The Neumann gap of a polyomino of 22 squares

· · · A · · · ·
· · · B · · · ·
· · C D · · · ·
· · E F G H I J
K L M N O P · ·
· · Q · R S · ·
· · T · · U V ·

With ∂ψ/∂n = 0 on the boundary of these 22 unit squares, the continuum −∇² has λ₁ = 0. Bound λ₂. How good are the upper bounds from its area and moments?

Bounds are rounded outwards (lower ones down, upper ones up). Widths and ratios come from the printed bounds.

Let m be the mean of ψ on a square. Over adjacent pairs, Σ(m − m′)² ≤ ∫|∇ψ|², and the variance within the squares is at most ∫|∇ψ|²/π². Adding the variances between and within them gives 1/λ₂ ≤ 1/a + 1/π², where a is the gap of the squares' graph Laplacian.

Dropping CE, EM, GO, HP and RS leaves a tree. Join every pair of squares by its path. By Cauchy–Schwarz, 22/a is at most the largest total length of the paths through one link.

link | smaller side | sizes | each side's summed distances to it | total length
FN | ABCDEFGHIJ | 10, 12 | 19, 28 | 10×12 + 12×19 + 10×28 = 628
NO | OPRSUV | 6, 16 | 11, 40 | 6×16 + 16×11 + 6×40 = 512
MN | KLMQT | 5, 17 | 6, 46 | 5×17 + 17×6 + 5×46 = 417
OP | PSUV | 4, 18 | 6, 57 | 4×18 + 18×6 + 4×57 = 408
FG | GHIJ | 4, 18 | 6, 49 | 4×18 + 18×6 + 4×49 = 376
DF | ABCD | 4, 18 | 4, 51 | 4×18 + 18×4 + 4×51 = 348
PS | SUV | 3, 19 | 3, 75 | 3×19 + 19×3 + 3×75 = 339
GH | HIJ | 3, 19 | 3, 67 | 3×19 + 19×3 + 3×67 = 315
SU | UV | 2, 20 | 1, 94 | 2×20 + 20×1 + 2×94 = 248
HI | IJ | 2, 20 | 1, 86 | 2×20 + 20×1 + 2×86 = 232
BD | AB | 2, 20 | 1, 70 | 2×20 + 20×1 + 2×70 = 200
LM | KL | 2, 20 | 1, 66 | 2×20 + 20×1 + 2×66 = 192
MQ | QT | 2, 20 | 1, 66 | 2×20 + 20×1 + 2×66 = 192
UV | V | 1, 21 | 0, 114 | 21 + 114 = 135
IJ | J | 1, 21 | 0, 106 | 21 + 106 = 127
AB | A | 1, 21 | 0, 90 | 21 + 90 = 111
KL | K | 1, 21 | 0, 86 | 21 + 86 = 107
QT | T | 1, 21 | 0, 86 | 21 + 86 = 107
CD | C | 1, 21 | 0, 72 | 21 + 72 = 93
OR | R | 1, 21 | 0, 66 | 21 + 66 = 87
EF | E | 1, 21 | 0, 58 | 21 + 58 = 79

So a ≥ 11/314 and λ₂ ≥ 0.0349. The full Laplacian has the diagonal (1, 2, 2, 3, 3, 4, 3, 3, 2, 1, 1, 2, 4, 3, 4, 3, 2, 2, 3, 1, 2, 1). With 0.13 taken off it, the pivots are 0.870, 0.721, 1.87, 0.947, 2.03, 1.61, 2.25, 2.43, 1.46, 0.184, 0.870, 0.721, 1.48, 0.127, −20.5, 3.25, 2.13, 1.73, 1.84, 0.276, 1.16, 0.0042. Only O's is negative, so a > 0.13 and λ₂ ≥ 0.128. From above, try a bilinear ψ with these corner values:

  ·   ·   · −17 −17   ·   ·   ·   ·
  ·   ·   · −16 −16   ·   ·   ·   ·
  ·   · −11 −11 −12   ·   ·   ·   ·
  ·   · −11  −9  −3   9  16  21  23
−21 −19 −13  −7   1  10  15  21  23
−21 −19 −15 −10   6  13  15   ·   ·
  ·   · −16 −17  13  16  20  23   ·
  ·   · −18 −18   ·  21  22  23   ·

Summed from A to V, ∫|∇ψ|² = (6 + 124 + 16 + 268 + 112 + 352 + 708 + 220 + 184 + 24 + 24 + 160 + 220 + 934 + 484 + 96 + 156 + 316 + 154 + 16 + 120 + 34)/6 = 788, ∫ψ² = (9804 + 6868 + 3976 + 2878 + 3652 + 904 + 1002 + 5734 + 12082 + 17436 + 14412 + 9880 + 4666 + 676 + 2266 + 6366 + 7638 + 5338 + 9292 + 10720 + 14100 + 17440)/36 = 9285/2 and ∫ψ = 3/2. Without its mean, ψ gives λ₂ ≤ 0.170. On triangles of diameter h, Crouzeix–Raviart elements with Liu's correction, and conforming linear ones, give these lower and upper bounds:

h | edges | lower | upper | width/upper | time
1 | 150 | 0.139 | 0.172 | 19% | 9 ms
1/2 | 564 | 0.148 | 0.161 | 8.1% | 20 ms
1/4 | 2184 | 0.1520 | 0.1570 | 3.2% | 30 ms
1/8 | 8592 | 0.1534 | 0.1555 | 1.4% | 0.2 s (also bounding λ₃ to λ₆)

From the picture's lower left corner, the centroid is (4, 63/22), the variances of x and y are 101/33 and 3493/1452, and their covariance is −7/22. So 3x − y, less its mean, gives λ₂ ≤ 0.314, which is 2.0 times the table's 0.1555. The disc of equal area (Szegő–Weinberger) gives 1.8412²π/22 ≤ 0.485, or 3.1 times.